A Delsarte–Yudin test of a cyclic code of length 5 and dimension 5 over GF(2) as a ground state of 1/r² on S⁴

N = 32 classical particles lie on the unit sphere in ℝ⁵, and r is the chord between two. The energy E sums 1/r² over all 496 pairs, and E₀ is its minimum. The candidate is the sequences of length 5 over GF(2) that obey the linear recurrence with characteristic polynomial z⁵ + 1, with each symbol replaced by ±1 and the whole vector normalized.

Bounds are rounded outwards (lower ones down, upper ones up). Unlike other decimals, differences from a bound (also as percentages) use its printed value, and shares of the slack are rounded so that they add up.

Words that differ in w places have the inner product 1 − (2/5)w. The code is linear, and listing it gives each word's partners as 5 at w = 1, 10 at w = 2, 10 at w = 3, 5 at w = 4, 1 at w = 5.

With t = x·y = 1 − r²/2, a pair has f(t) = 1/(2 − 2t). The zonal polynomials of S⁴ are P₁ = t, P₂ = (5t² − 1)/4, P₃ = (7t³ − 3t)/4, P₄ = (21t⁴ − 14t² + 1)/8, P₅ = (33t⁵ − 30t³ + 5t)/8, P₆ = (429t⁶ − 495t⁴ + 135t² − 5)/64, … Decimals are calculated from unrounded values, and then rounded.
t | partners n | f | P₂ | P₃ | P₄ | P₅
−1 | 1 | 1/4 | 1 | −1 | 1 | −1
−3/5 | 5 | 5/16 | 1/5 | 9/125 | −103/625 | 357/3125
−1/5 | 10 | 5/12 | −1/5 | 17/125 | 37/625 | −301/3125
1/5 | 10 | 5/8 | −1/5 | −17/125 | 37/625 | 301/3125
3/5 | 5 | 5/4 | 1/5 | −9/125 | −103/625 | −357/3125
So E/N = ½ Σ n f = 887/96. The candidate's structure factors S_k = 1 + Σ n P_k are S₁ = 0, S₂ = 0, S₃ = 0, S₄ = 192/125, S₅ = 0, S₆ = 5632/3125, so it's a 3-design. Any configuration's S_k are sums of squares, and for h = Σ c_k P_k,
2E/N = 32c₀ − h(1) + Σ n (f − h) + Σ_(k≥1) c_k S_k.
A bound needs h ≤ f and c₁, c₂, … ≥ 0.

In an ideal 5-design, the 31 partners would have Σt = −1, Σt² = 27/5, Σt³ = −1, Σt⁴ = 61/35, Σt⁵ = −1. Gauss quadrature puts them at the roots of 42t³ + 35t² − 8t − 5, that is at −0.8978, −0.3333, 0.3978, with weights 1.85, 14.95, 14.19. Let h touch f nearby. The divided differences of f at −4/5, −4/5, −1/3, −1/3, 2/5, 2/5 are
order 0: 5/18, 5/18, 3/8, 3/8, 5/6, 5/6
order 1: 25/162, 5/24, 9/32, 5/8, 25/18
order 2: 25/216, 5/32, 15/32, 25/24
order 3: 25/288, 25/96, 25/32
order 4: 125/864, 125/288
order 5: 625/2592
Newton's products expand as
t + 4/5 = 4/5 + P₁
(t + 4/5)² = 21/25 + (8/5) P₁ + (4/5) P₂
(t + 4/5)²(t + 1/3) = 3/5 + (841/525) P₁ + (116/75) P₂ + (4/7) P₃
(t + 4/5)²(t + 1/3)² = 1366/2625 + (2482/1575) P₁ + (2236/1125) P₂ + (136/105) P₃ + (8/21) P₄
(t + 4/5)²(t + 1/3)²(t − 2/5) = 602/5625 + (1202/2625) P₁ + (5048/5625) P₂ + (3604/3465) P₃ + (32/45) P₄ + (8/33) P₅
So h = 106409/163296 + (183/224) P₁ + (2131/2916) P₂ + (109525/224532) P₃ + (4625/20412) P₄ + (625/10692) P₅. The slack f − h = (625/2592)(t + 4/5)²(t + 1/3)²(t − 2/5)²/(1 − t) is nonnegative on [−1, 1). Hence E₀/N ≥ (32c₀ − h(1))/2 = (32 × 106409/163296 − 107/36)/2, and
8.940 ≤ E₀/N ≤ 9.240.

These bounds differ by 0.300, which is 13% of the 2.39 saved over random positions. Of the slack, 0.7% comes from t = −1, 0.4% from t = −3/5, 0.8% from t = −1/5, 5.7% from t = 1/5, 34.3% from t = 3/5 and 58.1% from S₄. The candidate is not a ground state: numerical descent reaches a verified E/N ≤ 8.954, which is below the candidate's E/N by 0.286, or 95% of the gap. So 8.940 ≤ E₀/N ≤ 8.954.

Lower degrees give 7.5 (degree 1, contacts at −0.032), 8.26 (degree 2, contacts at −1, 0.147), 8.82 (degree 3, contacts at −0.495, 0.342) and 8.93 (degree 4, contacts at −1, −0.365, 0.391).